A ring of 25 squares around 1/6 of a flux quantum

· · A B · · ·
C D E F G H I
J K ○ ○ ○ L M
N O ○ ○ P Q ·
· R S T U V W
X Y · · · · ·

A flux f = 1/6 threads the hole ○, and the lettered unit squares are field-free, with Neumann walls. Bound the lowest eigenvalue λ₁ of the continuum magnetic Laplacian.

Bounds, including those on the difference between two levels, are rounded outwards (lower ones down, upper ones up). Gaps and that difference come from the printed bounds.

For an upper bound, let ψ have constant modulus, and let its phase change only across the strips from the hole to the outside: G, S and T of length 1; AE, BF, JK, LM, NO, PQ and PU of length 2. They cross at right angles in P, and add like resistors, to Σ1/length = 13/2, so λ₁ ≤ (π/3)²/(25×13/2) ≤ 0.00675.

From below, split ψ into its means on the squares and a remainder, which costs at least π². That gives 1/λ₁ ≤ 1/a + 1/π², where a is the lowest level of the squares' graph Laplacian, with the phase π/3 on RS. Less 0.00369, that matrix has these Gaussian pivots:

square | neighbours | diagonal | pivot
A | B E | 1.99631 | 1.996
B | A F | 1.99631 | 1.495
C | D J | 1.99631 | 1.996
D | C E K | 2.99631 | 2.495
E | A D F | 2.99631 | 1.927
F | B E G | 2.99631 | 1.403
G | F H | 1.99631 | 1.283
H | G I L | 2.99631 | 2.217
I | H M | 1.99631 | 1.545
J | C K N | 2.99631 | 2.349
K | D J O | 2.99631 | 1.702
L | H M Q | 2.99631 | 2.405
M | I L | 1.99631 | 0.648
N | J O | 1.99631 | 1.386
O | K N R | 2.99631 | 1.121
P | Q U | 1.99631 | 1.996
Q | L P V | 2.99631 | 1.606
R | O S Y | 2.99631 | 2.092
S | R T | 1.99631 | 1.518
T | S U | 1.99631 | 1.338
U | P T V | 2.99631 | 1.580
V | Q U W | 2.99631 | 1.258
W | V | 0.99631 | 0.201
X | Y | 0.99631 | 0.996
Y | R X | 1.99631 | 0.00014

All 25 are positive, so a > 0.00369 and λ₁ ≥ 0.00368. On Crouzeix–Raviart triangles of diameter h:

h | edges | Liu's bound | linear Ritz | gap/Ritz | time
1 | 170 | 0.00403 | 0.00503 | 20% | 30 ms
1/2 | 640 | 0.00429 | 0.00470 | 8.7% | 60 ms
1/4 | 2480 | 0.00440 | 0.00457 | 3.7% | 0.1 s
1/8 | 9760 | 0.004450 | 0.004515 | 1.4% | 0.5 s

Given Liu's bound on a higher level, Lehmann–Goerisch with quartic elements encloses two.

f | graph bound | given | λ₁ | λ₂ | strips' bound
1/10 | 0.00132 | λ₃ ≥ 0.186 | 0.001616 to 0.001617 | 0.1137 to 0.1138 | 2π²/8125 ≤ 0.00243
1/6 | 0.00368 | λ₃ ≥ 0.2 | 0.004481 to 0.004483 | 0.1013 to 0.1014 | 2π²/2925 ≤ 0.00675
1/5 | 0.00530 | λ₃ ≥ 0.207 | 0.006445 to 0.006446 | 0.09473 to 0.09475 | 8π²/8125 ≤ 0.00972
3/10 | 0.0117 | λ₃ ≥ 0.229 | 0.01441 to 0.01443 | 0.07472 to 0.07474 | 18π²/8125 ≤ 0.0219
2/5 | 0.0208 | λ₃ ≥ 0.247 | 0.02540 to 0.02541 | 0.05607 to 0.05609 | 32π²/8125 ≤ 0.0389
9/20 | 0.0261 | λ₃ ≥ 0.252 | 0.03190 to 0.03191 | 0.04762 to 0.04763 | 81π²/16250 ≤ 0.0492
1/2 | 0.0305 | λ₃ ≥ 0.254 | 0.03754 to 0.03755 | 0.04131 to 0.04132 | 2π²/325 ≤ 0.0608

At f = 1/2 they avoid crossing by 0.00376 to 0.00378, and the lower quartic state has these probabilities, in percent and uncertified (rounding makes the sum 99.9%):

   ·    ·  6.4  5.7    ·    ·    ·
 8.0  7.5  6.5  5.1  3.0  1.5  1.1
 7.9  7.6    ○    ○    ○  0.6  0.8
 7.6  6.9    ○    ○ <0.1 <0.1    ·
   ·  5.8  3.6  1.4  0.3 <0.1 <0.1
 6.5  6.1    ·    ·    ·    ·    ·